A trapped atom with Weyl spin–orbit coupling

A spin-½ particle in three continuum dimensions has H = ½p² + ½r² + σ·p + ½σ·L, with Pauli matrices σ and ħ = m = 1. Enclose E, the second level of total angular momentum J = 5/2.

Bounds, including intermediate ones, are rounded outwards (lower ones down, upper ones up). Relative gaps come from the printed numbers.

The oscillator states (n, ℓ) in this sector have ℓ = 2 or 3, and energy 2n + ℓ + 3/2. On them σ·L = 2 and −4. The term in σ·p joins (n, 2) to (n, 3), with the squared element (n + 7/2), and (n, 3) to (n + 1, 2), with (n + 1). The sector is a chain with energies aᵢ and bonds bᵢ from i to i + 1:
i | n, ℓ | aᵢ | bᵢ²
0 | 0, 2 | 4.5 | 3.5
1 | 0, 3 | 2.5 | 1
2 | 1, 2 | 6.5 | 4.5
3 | 1, 3 | 4.5 | 2
4 | 2, 2 | 8.5 | 5.5
5 | 2, 3 | 6.5 | 3
6 | 3, 2 | 10.5 | 6.5
7 | 3, 3 | 8.5 | 4
8 | 4, 2 | 12.5 | 7.5
9 | 4, 3 | 10.5 | 5
10 | 5, 2 | 14.5 | 8.5
11 | 5, 3 | 12.5 | 6

Cutting the chain gives upper bounds. For lower bounds, Cauchy–Schwarz trades each bond b of the tail for shifts −w and −b²/w of its two sites. If the tail then stays above ε, there are at most as many levels below ε as negative pivots dᵢ = aᵢ − ε − bᵢ²/dᵢ₊₁.

Keep 5 sites, with w alternating between 1.8 and 0.52 from b₄ on. Site 5 becomes 6.5 − 0.52 − 5.5/1.8 ≥ 2.92, and site 6 becomes 10.5 − 1.8 − 3/0.52 ≥ 2.93. Every two sites these rise by 1.4 and 0.077. At ε = 2.86:
  d₄ = 5.64 − 1.8 ≈ 3.84
  d₃ = 1.64 − 2/3.84 ≈ 1.119167
  d₂ = 3.64 − 4.5/1.119167 ≈ −0.38085
  d₁ = −0.36 + 1/0.38085 ≈ 2.266
  d₀ = 1.64 − 3.5/2.266 ≈ 0.095
With one negative pivot, E ≥ 2.86. The plain cut at ε = 2.98 has
  d₄ = 5.52
  d₃ = 1.52 − 2/5.52 ≈ 1.15768
  d₂ = 3.52 − 4.5/1.15768 ≈ −0.3671
  d₁ = −0.48 + 1/0.3671 ≈ 2.244
  d₀ = 1.52 − 3.5/2.244 ≈ −0.040
With two negative pivots, E ≤ 2.98.

Keep 10 sites, with w alternating between 0.5 and 0.94 from b₉ on. Site 10 becomes 14.5 − 0.94 − 5/0.5 ≥ 3.5600000, and site 11 becomes 12.5 − 0.5 − 8.5/0.94 ≥ 2.9574468. Every two sites these rise by 0 and 0.94. At ε = 2.8689602:
  d₉ = 7.6310398 − 0.5 ≈ 7.1310398
  d₈ = 9.6310398 − 7.5/7.1310398 ≈ 8.57929977
  d₇ = 5.6310398 − 4/8.57929977 ≈ 5.164801283
  d₆ = 7.6310398 − 6.5/5.164801283 ≈ 6.372520906
  d₅ = 3.6310398 − 3/6.372520906 ≈ 3.160268492
  d₄ = 5.6310398 − 5.5/3.160268492 ≈ 3.890681342
  d₃ = 1.6310398 − 2/3.890681342 ≈ 1.1169910193
  d₂ = 3.6310398 − 4.5/1.1169910193 ≈ −0.397640755
  d₁ = −0.3689602 + 1/0.397640755 ≈ 2.1458726
  d₀ = 1.6310398 − 3.5/2.1458726 ≈ 0.0000017
With one negative pivot, E ≥ 2.8689602. The plain cut at ε = 2.8689634 has
  d₉ = 7.6310366
  d₈ = 9.6310366 − 7.5/7.63 ≈ 8.648
  d₇ = 5.6310366 − 4/8.648 ≈ 5.1685
  d₆ = 7.6310366 − 6.5/5.1685 ≈ 6.37342
  d₅ = 3.6310366 − 3/6.37342 ≈ 3.160332
  d₄ = 5.6310366 − 5.5/3.160332 ≈ 3.890713
  d₃ = 1.6310366 − 2/3.890713 ≈ 1.116992
  d₂ = 3.6310366 − 4.5/1.116992 ≈ −0.3976404
  d₁ = −0.3689634 + 1/0.3976404 ≈ 2.1458716
  d₀ = 1.6310366 − 3.5/2.1458716 ≈ −0.0000023
With two negative pivots, E ≤ 2.8689634.

In exact arithmetic, with gaps relative to the oscillator energy 1:
sites | first w | lower | upper | relative gap | seconds
2 | 0.72 | 2.2 | 5.7 | 3.5 | 0.03
3 | 3.7 | 2.4 | 5.5 | 3.1 | 0.03
4 | 0.52 | 2.85 | 3.24 | 0.39 | 0.04
5 | 1.8 | 2.86 | 2.98 | 0.12 | 0.04
6 | 0.5 | 2.867 | 2.888 | 0.021 | 0.03
8 | 0.5 | 2.86893 | 2.86931 | 3.8e-4 | 0.04
10 | 0.5 | 2.8689602 | 2.8689634 | 3.2e-6 | 0.04
12 | 0.5 | 2.868960474 | 2.868960489 | 1.5e-8 | 0.04

The eigenstate's weights on sites 0 to 9 are about 0.03627, 0.02756, 0.17433, 0.62876, 0.08307, 0.04575, 0.00338, 8.2e-4, 4.5e-5 and 6.5e-6 (uncertified).

The lowest level at four values of J:
J | without σ·p | lower | upper
1/2 | 1.5 | 0.06804 | 0.06805
3/2 | 2 | 0.63197 | 0.63198
5/2 | 2.5 | 1.18276 | 1.18277
7/2 | 3 | 1.72262 | 1.72263
Of these, J = 1/2 is the lowest.